An expectation value from energy bounds for a hindered plane rotor

(a) A plane rotor has H = −d²/dθ² + V with V = −(1/2) cos θ + (1/2) cos 2θ, on 2π-periodic functions and in units of its rotational constant. E₀ is its lowest energy among states odd in θ. Enclose ⟨cos²θ⟩₀, the average in the eigenstate of energy E₀.
(b) As in (a), with V = −(1/2) cos θ + 4 cos 2θ.

Bounds are rounded outwards (lower ones down, upper ones up). Gaps and percentages come from the rounded numbers as printed.

(a) Writing ψ = f(θ) sin θ turns H into −∇² + V on f, where ∇²f = f″ + 2f′ cot θ, with weight sin²θ, and V gains the constant 1. With c = cos θ ∈ [−1, 1] and the constant 1 included, V = c² − c/2 + 1/2.

If H + λO ≥ e, then E₀ + λ⟨O⟩₀ ≥ e. With an upper bound on E₀, each sign of λ bounds ⟨O⟩₀ from one side. Here O = c². Take f = 1 + 3c/20 − c²/10, so that f′ = (c/5 − 3/20) sin θ. Averaging over the normalized measure, ⟨cⁿ⁺²⟩/⟨cⁿ⟩ = (n + 1)/(n + 4) and odd moments vanish, so ⟨c²⟩ = 1/4, ⟨c⁴⟩ = 1/8 and ⟨c⁶⟩ = 5/64. Then
  norm = ⟨c⁴/100 − 3c³/100 − 71c²/400 + 3c/10 + 1⟩ = 1/800 − 71/1600 + 1 = 1531/1600
  kinetic = ⟨−c⁴/25 + 3c³/50 + 7c²/400 − 3c/50 + 9/400⟩ = −1/200 + 7/1600 + 9/400 = 7/320
  potential = ⟨c⁶/100 − 7c⁵/200 − 63c⁴/400 + 299c³/800 + 609c²/800 − 7c/20 + 1/2⟩ = 1/1280 − 63/3200 + 609/3200 + 1/2 = 4297/6400
and E₀ ≤ (7/320 + 4297/6400)/(1531/1600) = 4437/6124 < 0.7246. That decimal is used below.

For real W(θ), integrating ‖f′ + Wf‖² by parts gives H = A†A + U, with A = d/dθ + W and U = V + div W − W², where div W = W′ + 2W cot θ. As A†A ≥ 0, H ≥ inf U, and a number lies under U if the difference can be written with no negative term.

With λ = 1, V becomes 2c² − c/2 + 1/2. For W = (2/15 − 7c/15) sin θ,
  div W = −28c²/15 + 2c/5 + 7/15 and W² = −49c⁴/225 + 28c³/225 + c²/5 − 28c/225 + 4/225
  U = 49c⁴/225 − 28c³/225 − c²/15 + 11c/450 + 427/450
  U − 47/50 = (49/225)(c² − 2c/7 − 1/5)² + (1/375)(c − 1/12)² + 43/270000 ≥ 0
so H + O ≥ 47/50 = 0.94. Hence ⟨O⟩₀ ≥ (47/50 − 0.7246) = 1077/5000 > 0.215.

With λ = −1, V becomes 1/2 − c/2. For W = (1/6) sin θ,
  div W = c/2 and W² = 1/36 − c²/36
  U = c²/36 + 17/36
  U − 17/36 = c²/36 ≥ 0
so H − O ≥ 17/36 > 0.472. Hence ⟨O⟩₀ ≤ (17/36 − 0.7246)/(−1) = 11357/45000 < 0.253.

So 0.215 ≤ ⟨cos²θ⟩₀ ≤ 0.253, a gap of 16% of the observable's standard deviation (0.244). Numerically (uncertified) ⟨cos²θ⟩₀ ≈ 0.2376. On the same scale the lower bound misses it by 9.3%, and the upper by 6.3%.

(b) With c = cos θ ∈ [−1, 1] and the constant 1 included, V = 8c² − c/2 − 3.

Take f = 1 + c/15 − 2c²/3, so that f′ = (4c/3 − 1/15) sin θ. Averaging over the normalized measure, ⟨cⁿ⁺²⟩/⟨cⁿ⟩ = (n + 1)/(n + 4) and odd moments vanish, so ⟨c²⟩ = 1/4, ⟨c⁴⟩ = 1/8 and ⟨c⁶⟩ = 5/64. Then
  norm = ⟨4c⁴/9 − 4c³/45 − 299c²/225 + 2c/15 + 1⟩ = 1/18 − 299/900 + 1 = 217/300
  kinetic = ⟨−16c⁴/9 + 8c³/45 + 133c²/75 − 8c/45 + 1/225⟩ = −2/9 + 133/300 + 1/225 = 203/900
  potential = ⟨32c⁶/9 − 14c⁵/15 − 298c⁴/25 + 899c³/450 + 298c²/25 − 9c/10 − 3⟩ = 5/18 − 149/100 + 149/50 − 3 = −1109/900
and E₀ ≤ (203/900 − 1109/900)/(217/300) = −302/217 < −1.3917. That decimal is used below.

With λ = 5, V becomes 13c² − c/2 − 3. For W = (1/15 − 7c/3) sin θ,
  div W = −28c²/3 + c/5 + 7/3 and W² = −49c⁴/9 + 14c³/45 + 136c²/25 − 14c/45 + 1/225
  U = 49c⁴/9 − 14c³/45 − 133c²/75 + c/90 − 151/225
  U + 21/25 = (49/9)(c² − c/35 − 1/6)² + (1/27)(c − 11/20)² + 209/32400 ≥ 0
so H + 5O ≥ −21/25 = −0.84. Hence ⟨O⟩₀ ≥ (−21/25 + 1.3917)/5 = 5517/50000 > 0.110.

With λ = −5, V becomes 3c² − c/2 − 3. For W = (1/8 − 11c/16) sin θ,
  div W = −11c²/4 + 3c/8 + 11/16 and W² = −121c⁴/256 + 11c³/64 + 117c²/256 − 11c/64 + 1/64
  U = 121c⁴/256 − 11c³/64 − 53c²/256 + 3c/64 − 149/64
  U + 59/25 = (121/256)(c² − 2c/11 − 1/4)² + (7/512)(c + 1/7)² + 1473/716800 ≥ 0
so H − 5O ≥ −59/25 = −2.36. Hence ⟨O⟩₀ ≤ (−59/25 + 1.3917)/(−5) = 9683/50000 < 0.194.

So 0.110 ≤ ⟨cos²θ⟩₀ ≤ 0.194, a gap of 43% of the observable's standard deviation (0.194). Numerically (uncertified) ⟨cos²θ⟩₀ ≈ 0.1645. On the same scale the lower bound misses it by 28%, and the upper by 15%.